Grand potential of free fermions on a three-dimensional net with coordination 5 and 8 at T = 1

The infinite net has sites A, B and C in each cell (r₁,r₂,r₃). The bonds are A–B(−1,0,0), A–B(−1,−1,0), A–C, A–C(0,0,−1), A–C(0,−1,−1), B–C, B–C(0,1,0), B–C(0,0,−1), C–C(1,0,0) and their translates, where a bare letter means cell 0. Spinless fermions hop with the one-particle matrix h, whose elements are −1 on every bond, with site energies −1 on A, B and 1 on C measured from the chemical potential. With Boltzmann's constant 1, bound W = −1/6 − T ln 2 − Ω, where Ω is the grand potential per site.

Bounds are rounded outwards (lower ones down, upper ones up), and the gaps between them come from the printed numbers.

Over h's eigenvalues ε, Ω = ⟨ε⟩/2 − T⟨ln 2cosh(ε/2T)⟩. So W is the mean of g(x) = ln cosh((1/2)√x) over the spectrum of x = h². As a sum of T ln(1 + x/ν²) over Matsubara frequencies ν, g has derivatives of alternating sign. The absolute entries of h map the site weights (2, 2, 3) to (15, 15, 21), at most 15/2 times as much, so x ≤ 225/4.

Summing the squares in a row of hᵏ gives the diagonal of h²ᵏ.
At A and B, h²: 6×1² = 6; h⁴: 6² + 3² + 9×2² + 12×1² = 93; h⁶: 3×17² + 2×16² + 10² + 2×7² + 3×6² + 5² + 7×4² + 11×3² + 18×2² + 25×1² = 2018.
At C, h²: 9×1² = 9; h⁴: 9² + 2×3² + 12×2² + 12×1² = 159; h⁶: 2×22² + 6×17² + 13² + 4×7² + 8×6² + 4×5² + 2×4² + 8×3² + 18×2² + 28×1² = 3659.

For k = 0, 1, …, the moments mₖ = ⟨xᵏ⟩ begin 1, 7, 115, 2565, 67395, 5856551/3, 60179385, 1935697575. The means of (225/4 − x)xᵏ begin 197/4, 1115/4, 15615/4, 307545/4, 22065421/12, 198523785/4.

A Gauss, Radau or Lobatto rule replaces the spectrum by a few weighted nodes with the same moments up to order K, fixing none, one or both ends of x's range as nodes. The others are the roots of a polynomial that is orthogonal under the weight which vanishes at those ends. The rule integrates a Hermite interpolant of g, whose remainder has one sign, so rules with a node at 0 give lower bounds and the others upper bounds.
K = 1: Lobatto gives (197/225) g(0) + (28/225) g(225/4), so W ≥ 0.380.
   Gauss gives g(7), so W ≤ 0.699.
K = 2: Radau gives (66/115) g(0) + (49/115) g(115/7), so W ≥ 0.575.
   Radau gives 0.9735 g(1115/197) + 0.02649 g(225/4) ≈ 0.5695 + 0.0810, so W ≤ 0.651.
K = 3: Lobatto gives 0.5217 g(0) + 0.4712 g(3123/223) + 0.007141 g(225/4) ≈ 0 + 0.5661 + 0.0218, so W ≥ 0.587.
   Gauss, from the roots of 3x² − 80x + 215, gives 0.8074 g((40 − √955)/3) + 0.1926 g((40 + √955)/3) ≈ 0.274 + 0.336, so W ≤ 0.610.
K = 4: Radau, from the roots of 473x² − 17679x + 117120, gives 0.4078 g(0) + 0.49781 g(8.6067) + 0.0943889 g(28.7696) ≈ 0 + 0.41096 + 0.18815, so W ≥ 0.5991.
   Radau, from the roots of 183293x² − 4317564x + 9908445, gives 0.763855 g(2.57680) + 0.23394 g(20.979) + 0.002202 g(225/4) ≈ 0.22342 + 0.37599 + 0.00673, so W ≤ 0.6062.
K = 5: Lobatto, from the roots of x² − 34.301x + 204.54, gives 0.3838 g(0) + 0.49756 g(7.6848) + 0.11798 g(26.616) + 0.0006447 g(225/4) ≈ 0 + 0.3749 + 0.2232 + 0.0020, so W ≥ 0.6001.
   Gauss, from the roots of 358215x³ − 16771029x² + 178891840x − 242396020, gives 0.6304 g(1.582) + 0.31356 g(13.468) + 0.05603 g(31.77) ≈ 0.1172 + 0.3659 + 0.1193, so W ≤ 0.6024.

Gaps are relative to the last row's midpoint, W ≈ 0.602, and some odd K are skipped.
K | W ≥ | W ≤ | gap/W
6 | 0.60125 | 0.60201 | 0.13%
7 | 0.60137 | 0.60164 | 0.045%
8 | 0.601513 | 0.601600 | 0.014%
10 | 0.601542 | 0.601554 | 0.0020%
12 | 0.6015461 | 0.6015476 | 0.00025%
13 | 0.60154635 | 0.60154686 | 8.5×10⁻⁵%
These rules and 14 exact moments took 0.4 s. The high-temperature series begins 7/8 − 115/192 + 57/64 − 76381/43008 ≈ −0.6093, with growing terms from the second on. Over a range of T, K = 8 gives:
T | W ≥ | W ≤
4 | 0.210166 | 0.210167
2 | 0.381580 | 0.381581
1 | 0.601513 | 0.601600
1/2 | 0.7961 | 0.8000
1/4 | 0.919 | 0.941

The derivatives of ½√x tanh(√x/2T) and of √x alternate too. At K = 13, the first gives the energy −1.0862416 ≤ ⟨H − μN⟩ ≤ −1.0862351 per site, hence for the entropy s = (⟨H − μN⟩ − Ω)/T, 0.3751185 ≤ s ≤ 0.3751257. The second gives −1.266 ≤ Ω ≤ −1.235 at T = 0.